Four spin-½ fermions in a harmonic trap with a barrier, in one dimension

Four spin-½ fermions (ħ = m = 1) move in the continuum on the whole line, in the potential v(x) = 0.25x² + 3 exp(−(x − 0.5)²/0.25). They have the Gaussian repulsion w(r) = 0.5 exp(−r²). E is the lowest singlet, and E′ the lowest triplet.

Bounds, including those on v, orbital energies and Onsager's cost, are rounded outwards (lower ones down, upper ones up). Gaps and the percentage recovered come from the printed numbers.

Cutting the line at ±7 with Neumann conditions can only lower E, and v ≥ 12.250 outside. With one, two, three or four particles out there, their repulsion dropped and the rest bounded as below, the energy is at least 3.468 + 12.250 = 15.718, 1.926 + 2 × 12.250 = 26.426, 0.818 + 3 × 12.250 = 37.568 or 4 × 12.250 = 49.000. So a lower bound for |x| < 7 holds on the whole line, up to 15.718.

Inside the cuts, orbitals 1 to 4 have energies of at least 0.818, 1.494, 2.051, 2.909. Dropping w gives E ≥ 2 × 0.818 + 2 × 1.494 = 4.624.

Onsager: w is positive definite, so the four particles with countercharges 0.8, 1, 0.8 and 0.9 at −1.5, −0.75, 1.25 and 2 have energy ≥ 0, self-terms included. In place of their repulsion, v gains 0.8w(|x + 1.5|) + w(|x + 0.75|) + 0.8w(|x − 1.25|) + 0.9w(|x − 2|), at a cost of ½(4 + 0.8² + 1² + 0.8² + 0.9²)w(0) + 1.52w(0.75) + 0.8w(2) + 1.54w(2.75) + 0.72w(3.5) ≤ 2.214. The new levels inside the cuts give E ≥ 2 × 1.443 + 2 × 2.086 − 2.214 = 4.844, recovering 32% of w's effect (about 0.677).

A preliminary trial state gives E ≤ 5.31. Bazley's inequality w ≥ P[P(w + c)⁻¹P]⁻¹P − c holds for any projection P and shift c > 0. If P keeps the orbital products with energy under the cutoff 5.31 + 6c, all others stay at or above 5.31, and a finite matrix gives the bound. Projected singly, the pairs in the orbitals (1,1,2,2), even or odd under exchange, would trade means for harmonic means:
pair | number | ⟨w⟩ | 1/⟨1/(w + 0.05)⟩ − 0.05
(1,1) even | 1 | 0.303 | 0.172
(1,2) odd | 3 | 0.031 − 0.013 ≈ 0.018 | 0.007
(1,2) even | 1 | 0.031 + 0.013 ≈ 0.044 | 0.011
(2,2) even | 1 | 0.293 | 0.137
First order is about 4.624 + 0.303 + 3 × 0.018 + 0.044 + 0.293 ≈ 5.318. The cutoff 5.61 keeps two singlets and gives 5.042. The best trial state's main configurations in the first eight orbitals have these uncertified weights.
orbitals | energy | in that matrix's lowest state | in the best trial state
(1,1,2,2) | 2 × 0.818 + 2 × 1.494 = 4.624 | 0.9995 | 0.9889
(1,2,2,3) | 0.818 + 2 × 1.494 + 2.051 = 5.857 | left out | 0.0040
(1,1,2,4) | 2 × 0.818 + 1.494 + 2.909 = 6.039 | left out | 0.0030
(2,2,3,3) | 2 × 1.494 + 2 × 2.051 = 7.090 | left out | 0.0012
(1,1,4,4) | 2 × 0.818 + 2 × 2.909 = 7.454 | left out | 0.0005
(1,1,3,3) | 2 × 0.818 + 2 × 2.051 = 5.738 | left out | 0.0003
(1,2,2,4) | 0.818 + 2 × 1.494 + 2.909 = 6.715 | left out | 0.0003
all others | – | 0.0005 | 0.0018

Rayleigh–Ritz with walls at ±7 gives upper bounds, and gaps are relative to w's effect, 0.677.
c | cutoff | Neumann states | lower | upper | gap | time
0.05 | 5.61 | 2 | 5.04 | 5.33 | 43% | 40 ms
0.2 | 6.51 | 7 | 5.19 | 5.32 | 19% | 40 ms
0.5 | 8.31 | 26 | 5.275 | 5.305 | 4.4% | 50 ms
1 | 11.31 | 132 | 5.2976 | 5.3014 | 0.56% | 80 ms
2 | 17.31 | 927 | 5.30067 | 5.30082 | 0.022% | 0.58 s
At the fixed cutoff 11.31, c = 0.05 gives 5.2730, c = 0.5 gives 5.2947, c = 1 gives 5.2976 and c = 1.1 gives only the omitted states' 11.31 − 6 × 1.1 = 4.71. Altogether 5.30067 ≤ E ≤ 5.30082.

The same method encloses the other states.
state | bound without w (inside the cuts) | main orbitals and weight | lower | upper | minus E
lowest triplet | 5.181 | (1,1,2,3), 98% | 5.81482 | 5.81505 | [0.51400, 0.51438]
lowest quintet | 7.272 | (1,2,3,4), 99% | 7.58022 | 7.58055 | [2.27940, 2.27988]
The ratio of the quintet's excitation energy to the triplet's lies in [4.4313, 4.4356].

Other repulsions give:
w | E | E′ − E
0.05 exp(−r²) | [4.69648, 4.69651] | [0.55269, 0.55276]
0.125 exp(−r²) | [4.79949, 4.79958] | [0.54699, 0.54720]
0.25 exp(−r²) | [4.96904, 4.96931] | [0.53662, 0.53727]
0.75 exp(−r²) | [5.6205, 5.6217] | [0.4871, 0.4900]